A characteristic polynomial for the Bose–Hubbard model on a triangle

The bonds ⟨ij⟩ are 1–2, 1–3, 2–3. N bosons have H = −Σ t(bᵢ†bⱼ + bⱼ†bᵢ) + Σ U nᵢ(nᵢ − 1)/2. Enclose the lowest eigenvalue E₀ for
  (a) N = 3; t = 3; U = 1
  (b) N = 3; t = 1; U = 2
  (c) N = 3; t = 2; U = 1
  (d) N = 3; t = 1; U = 12

Bounds are rounded outwards (lower ones down, upper ones up). Percentages come from the rounded numbers as printed.

(a) Use the symmetric wavefunction ψ of the N positions, labelled by the sites' occupations. A hop from a site with n bosons then carries a factor n. No off-diagonal element is positive, so by Perron–Frobenius some ground state is nonnegative and has every symmetry. Up to the site permutations (1 2 3) and (1 2), the amplitudes (with their weights) are ψ₁ on 300 (3), ψ₂ on 210 (18), ψ₃ on 111 (6). The weight w counts the configurations that share an amplitude, times N!/Π nᵢ!. H is symmetric for the squared norm Σ wψ², and ⟨H⟩ = Σ wψ(Hψ)/Σ wψ². On the amplitudes, H acts as
  (Hψ)₁ = 3ψ₁ − 18ψ₂
  (Hψ)₂ = −3ψ₁ − 8ψ₂ − 6ψ₃
  (Hψ)₃ = −18ψ₂
The sums of the principal minors, size by size, are 3 − 8 = −5; −78 − 108 = −186; −324. So q(x) = det(x − H) = x³ + 5x² − 186x + 324.

Expand about a whole number just below the spectrum: q(−18 + u) = u³ − 49u² + 606u − 540. The roots u are real because H is Hermitian, and positive because the signs alternate. With cₖ the coefficient of uᵏ, Σ 1/u = −c₁/c₀ and Σ 1/u² = (c₁² − 2c₀c₂)/c₀², and each sum exceeds the term of the lowest root. Σ 1/u = 101/90 gives E₀ ≥ −17.1090 (Newton's step), and Σ 1/u² = (606² − 2·540·49)/540² gives E₀ ≥ −18 + 540/√314316 ≥ −17.0369. The quotient of the sums is a weighted mean of the roots, so E₀ ≤ −18 + 606·540/314316 ≤ −16.9588. The trial state ψ = (6, 7, 7) has Hψ = (−108, −116, −126) and ⟨H⟩ = (−1944 − 14616 − 5292)/(108 + 882 + 294) = −1821/107 ≤ −17.0186.

Hence −17.0369 ≤ E₀ ≤ −17.0186, a gap of 0.11% of the trial energy's depth below the best unsymmetrized configuration (at 0). Numerically (uncertified) E₀ ≈ −17.0351, so the upper bound has 90% of the slack.

(b) Now
  (Hψ)₁ = 6ψ₁ − 6ψ₂
  (Hψ)₂ = −ψ₁ − ψ₂ − 2ψ₃
  (Hψ)₃ = −6ψ₂
The minors add to 6 − 1 = 5; −12 − 12 = −24; −72. So q(x) = x³ − 5x² − 24x + 72.

Now q(−5 + u) = u³ − 20u² + 101u − 58. Σ 1/u = 101/58 gives E₀ ≥ −4.4258, and Σ 1/u² = (101² − 2·58·20)/58² gives E₀ ≥ −5 + 58/√7881 ≥ −4.3467. Their quotient gives E₀ ≤ −5 + 101·58/7881 ≤ −4.2566. The trial state ψ = (3, 5, 7) has Hψ = (−12, −22, −30) and ⟨H⟩ = (−108 − 1980 − 1260)/(27 + 450 + 294) = −1116/257 ≤ −4.3424.

Hence −4.3467 ≤ E₀ ≤ −4.3424, a gap of 0.099% of the trial energy's depth below the best unsymmetrized configuration (at 0). Numerically E₀ ≈ −4.34310, so the lower bound has 84% of the slack.

(c) Now
  (Hψ)₁ = 3ψ₁ − 12ψ₂
  (Hψ)₂ = −2ψ₁ − 5ψ₂ − 4ψ₃
  (Hψ)₃ = −12ψ₂
The minors add to 3 − 5 = −2; −39 − 48 = −87; −144. So q(x) = x³ + 2x² − 87x + 144.

Now q(−12 + u) = u³ − 34u² + 297u − 252. Σ 1/u = 33/28 gives E₀ ≥ −11.1516, and Σ 1/u² = (297² − 2·252·34)/252² gives E₀ ≥ −12 + 252/√71073 ≥ −11.0548. Their quotient gives E₀ ≤ −12 + 297·252/71073 ≤ −10.9469. The trial state ψ = (6, 7, 8) has Hψ = (−66, −79, −84) and ⟨H⟩ = (−1188 − 9954 − 4032)/(108 + 882 + 384) = −2529/229 ≤ −11.0436.

Hence −11.0548 ≤ E₀ ≤ −11.0436, a gap of 0.10% of the trial energy's depth below the best unsymmetrized configuration (at 0). Numerically E₀ ≈ −11.0514, so the upper bound has 70% of the slack.

(d) Now
  (Hψ)₁ = 36ψ₁ − 6ψ₂
  (Hψ)₂ = −ψ₁ + 9ψ₂ − 2ψ₃
  (Hψ)₃ = −6ψ₂
The minors add to 36 + 9 = 45; 318 − 12 = 306; −432. So q(x) = x³ − 45x² + 306x + 432.

Now q(−2 + u) = u³ − 51u² + 498u − 368. Σ 1/u = 249/184 gives E₀ ≥ −1.2611, and Σ 1/u² = (498² − 2·368·51)/368² gives E₀ ≥ −2 + 368/√210468 ≥ −1.1979. Their quotient gives E₀ ≤ −2 + 498·368/210468 ≤ −1.1292. The trial state ψ = (0, 1, 5) has Hψ = (−6, −1, −6) and ⟨H⟩ = (−18 − 180)/(18 + 150) = −33/28 ≤ −1.1785.

Hence −1.1979 ≤ E₀ ≤ −1.1785, a gap of 1.6% of the trial energy's depth below the best unsymmetrized configuration (at 0). Numerically E₀ ≈ −1.1959, so the upper bound has 90% of the slack.